Ising network of five spins with a mode that reaches two spins

With Pauli matrices X, Y, Z, and no cut-off on the quanta, whose energy is the unit,
H = h + a†a + gV(a + a†), g = 1,
h = 0.25(Z₁ + Z₂ + Z₃ + Z₄ + Z₅) + 0.5(Z₁Z₂ + Z₁Z₄ + Z₂Z₃ + Z₂Z₄ + Z₂Z₅ + Z₃Z₄ + Z₄Z₅),
V = X₂ + X₅.
Enclose the lowest energy E.

Bounds, which may include a small safety margin, are rounded outwards (lower ones down, upper ones up). Gaps come from the printed numbers.

h has the lowest level −2.750. With |A|² = A†A, dropping |a + gV|² leaves h − V² ≥ −5.987, where
V² = 2 + 2X₂X₅.
The bound ignores the commutators
C = [h, V] = 0.5i(Y₂ + Y₅) + i(Z₁Y₂ + Y₂Z₃ + Y₂Z₄ + Y₂Z₅ + Z₂Y₅ + Z₄Y₅),
D = [V, C] = −Z₂ − Z₅ − 2(Z₁Z₂ + Z₂Z₃ + Z₂Z₄ + Z₄Z₅) + 4(Y₂Y₅ − Z₂Z₅),
C†C = 6.5 + Z₁ + Z₂ + Z₃ + Z₅ + 2Z₄ + 2(Z₁Z₃ + Z₁Z₄ + Z₁Z₅ + Z₂Z₄ + X₂X₅ + Z₃Z₄ + Z₃Z₅ + Z₄Z₅) + 2.5Y₂Y₅ + Z₁Y₂Y₅ + Y₂Z₃Y₅ + 2Y₂Z₄Y₅ + 2(Z₁Y₂Z₄Y₅ + Y₂Z₃Z₄Y₅).

Eigenstates have ⟨[H, Va]⟩ = ⟨(C − V)a − gV²⟩ = 0. Adding cg times this and its adjoint turns the square into |a + g(1 − c)V − gcC|², and leaves h − g²[(1 + c²)V² − c(1 − c)D + c²C†C]. Its lowest level, a lower bound on E for any c, is at least −5.807 at c = 0.02, −5.724 at 0.03, −5.570 at 0.05, −5.609 at 0.1 and −6.048 at 0.15 (near the best of eleven values tried, 20 ms in all). For c = 0.05 the operator is
h − 1.0025V² + 0.0475D − 0.0025C†C = −2.02125 + 0.2475(Z₁ + Z₃) + 0.2(Z₂ + Z₅) + 0.245Z₄ + 0.405(Z₁Z₂ + Z₂Z₃) − 0.005(Z₁Z₃ + Z₁Z₅ + Z₃Z₅) + 0.495(Z₁Z₄ + Z₃Z₄) + 0.4(Z₂Z₄ + Z₄Z₅) − 2.01X₂X₅ + 0.18375Y₂Y₅ + 0.31Z₂Z₅ − 0.0025(Z₁Y₂Y₅ + Y₂Z₃Y₅) − 0.005Y₂Z₄Y₅ − 0.005(Z₁Y₂Z₄Y₅ + Y₂Z₃Z₄Y₅).

The adiabatic bound works with the coordinate q = (a + a†)/2 instead. The zero-point energy of an oscillator of frequency κ gives a†a ≥ (1 − κ²)q² − (1 − κ)/2, and what is left can be minimized at each q. The lowest level of h + 2qV is concave in q, so it lies above its chords, and its slope is at most 4 in size. At q = 0, ±0.4, …, ±2.4 it is at least −2.751, −3.377, −4.714, −6.221, −7.776, −9.35, −10.933. With κ = 0.05 the worst piece is −1.48 − 3.935q + 0.9975q² − 0.475, at q ≈ 1.972, so E ≥ −5.836. A finer and wider grid gives −5.835 at κ = 0.05, and a coherent state at q = 2 gives E ≤ −5.349.

Ritz gives −3.443 with 1 quantum, −4.005 with 2, −4.788 with 4, −5.303 with 8 and −5.3582887 with 16. From below, E ≥ x if every 32×32 pivot Fₙ = h + n − x − (n + 1)g²VFₙ₊₁⁻¹V is positive, where a completed square shows Fₙ ≥ n/2 for large n. With that and Ritz at 34 quanta, E is in [−5.3582976, −5.3582975] (0.1 s). Relative to the shift from h's level (≈ 2.61) the gaps are 24% (square), 8.1% (commutator) and 18% (adiabatic).

uncertified means | h | V² | D | C†C
lowest level at c = 0 | −2.20 | 3.79 | 9.37 | 6.74
at c = 0.05 | −2.16 | 3.82 | 9.29 | 6.60
Ritz state, with ⟨a†a⟩ ≈ 3.9 | −1.48 | 3.94 | 1.34 | 6.85

As g varies, with the lower bounds on the left:
g | square | commutator (c) | adiabatic (κ) | E | coherent state
0.25 | −2.883 | −2.826 (0.2) | −2.826 (0.85) | [−2.797, −2.796] | −2.749
0.5 | −3.369 | −3.108 (0.25) | −3.140 (0.35) | [−2.995, −2.994] | −2.759
0.75 | −4.381 | −3.828 (0.15) | −4.159 (0.1) | [−3.741, −3.740] | −3.687
1 | −5.987 | −5.570 (0.05) | −5.835 (0.05) | [−5.359, −5.358] | −5.349
1.5 | −10.860 | −10.313 (0.03) | −10.791 (0.05) | [−10.295, −10.294] | −10.292
2 | −17.813 | −17.404 (0.02) | −17.774 (0) | [−17.275, −17.274] | −17.273